Eight impenetrable particles of unequal masses

Point particles of masses 2, 2, 6, 3, 3, 2, 2 and 6 keep that order in a hard box of length 1. H = −Σ(1/mᵢ)∂ᵢ², and ψ vanishes at every contact, so this is a billiard in an 8-simplex. Bound its ground energy E, in units of π².

Bounds are rounded outwards (lower ones down, upper ones up). Percentages come from the printed bounds.

Equal masses m are free fermions with E = 204/m, and adding mass lowers E, so 34 ≤ E ≤ 102.

Let s₀, …, s₈ be the gaps. Their product φ is positive, and its local energy Hφ/φ, whose minimum is a lower bound (Barta), is 1/(s₀s₁) + 1/(s₁s₂) + 1/(3s₂s₃) + 2/(3s₃s₄) + 2/(3s₄s₅) + 1/(s₅s₆) + 1/(s₆s₇) + 1/(3s₇s₈). Apply AM–GM with the weights (8, 6, 3, 6, 5, 6, 6, 5)/45. The resulting monomial is least at s = (8, 14, 9, 9, 11, 11, 12, 11, 5)/90, so π²E ≥ 8×45³/(5⁵·8⁸·9¹⁸·11³³·12³⁰·14¹⁴·15⁵·16⁸·18⁹·30⁵)^(1/45), or E ≥ 44.55.

Dropping the kinetic energy of every (k + 1)-th particle turns it into a wall that may stand anywhere. A block between walls costs e/length², and by Hölder the blocks together cost at least (Σ∛e)³. Unequal blocks are triangles and tetrahedra, certified by finite elements. Their e and all cube roots are rounded down.

k | frozen particles | blocks' masses and e | cost
1 | 1, 3, 5, 7 | (2) 1/2; (3) 1/3; (2) 1/2; (6) 1/6 | (0.793 + 0.693 + 0.793 + 0.550)³ ≥ 22.64
1 | 2, 4, 6, 8 | (2) 1/2; (6) 1/6; (3) 1/3; (2) 1/2 | (0.793 + 0.550 + 0.693 + 0.793)³ ≥ 22.64
2 | 1, 4, 7 | (2, 6) 1.555; (3, 2) 2.062; (6) 1/6 | (1.158 + 1.272 + 0.550)³ ≥ 26.46
2 | 2, 5, 8 | (2) 1/2; (6, 3) 1.214; (2, 2) 5/2 | (0.793 + 1.066 + 1.357)³ ≥ 33.26
2 | 3, 6 | (2, 2) 5/2; (3, 3) 5/3; (2, 6) 1.555 | (1.357 + 1.185 + 1.158)³ ≥ 50.65
3 | 1, 5 | (2, 6, 3) 4.622; (2, 2, 6) 5.063 | (1.665 + 1.717)³ ≥ 38.68
3 | 2, 6 | (2) 1/2; (6, 3, 3) 3.752; (2, 6) 1.555 | (0.793 + 1.553 + 1.158)³ ≥ 43.02
3 | 3, 7 | (2, 2) 5/2; (3, 3, 2) 5.427; (6) 1/6 | (1.357 + 1.757 + 0.550)³ ≥ 49.18
3 | 4, 8 | (2, 2, 6) 5.063; (3, 2, 2) 6.125 | (1.717 + 1.829)³ ≥ 44.58

Each particle moves in k of its k + 1 rows, so E ≥ 22.64 + 22.64 ≥ 45.28, E ≥ (26.46 + 33.26 + 50.65)/2 ≥ 55.18 and E ≥ (38.68 + 43.02 + 49.18 + 44.58)/3 ≥ 58.48. From above, try Πsᵃ, with a power a for each gap.

gap | adjacent Σ1/m | a | Σ(1/m)/(2a − 1) | mean s
s₀ | 1/2 | 5/4 | 1/3 | 3.5/35 = 0.100
s₁ | 1/2 + 1/2 = 1 | 7/4 | 2/5 | 4.5/35 = 0.129
s₂ | 1/2 + 1/6 = 2/3 | 3/2 | 1/3 | 4/35 = 0.114
s₃ | 1/6 + 1/3 = 1/2 | 5/4 | 1/3 | 3.5/35 = 0.100
s₄ | 1/3 + 1/3 = 2/3 | 3/2 | 1/3 | 4/35 = 0.114
s₅ | 1/3 + 1/2 = 5/6 | 3/2 | 5/12 | 4/35 = 0.114
s₆ | 1/2 + 1/2 = 1 | 7/4 | 2/5 | 4.5/35 = 0.129
s₇ | 1/2 + 1/6 = 2/3 | 3/2 | 1/3 | 4/35 = 0.114
s₈ | 1/6 | 1 | 1/6 | 3/35 = 0.086

With Σ(2a + 1) = 35 and the fourth column's sum, Dirichlet's integral gives π²E ≤ 34×33×(61/20)/4. A polynomial factor improves on it:

degree | terms | E ≤ | excess over 58.48 | time
0 | 1 | 86.69 | 48% | 7 ms
1 | 9 | 85.83 | 47% | 8 ms
2 | 45 | 79.58 | 36% | 10 ms
3 | 165 | 77.99 | 33% | 50 ms

So 58.48 ≤ E ≤ 77.99, where the lower bound is that of k = 3. The last trial state has the mean gaps (0.101, 0.129, 0.113, 0.103, 0.114, 0.122, 0.131, 0.113, 0.074).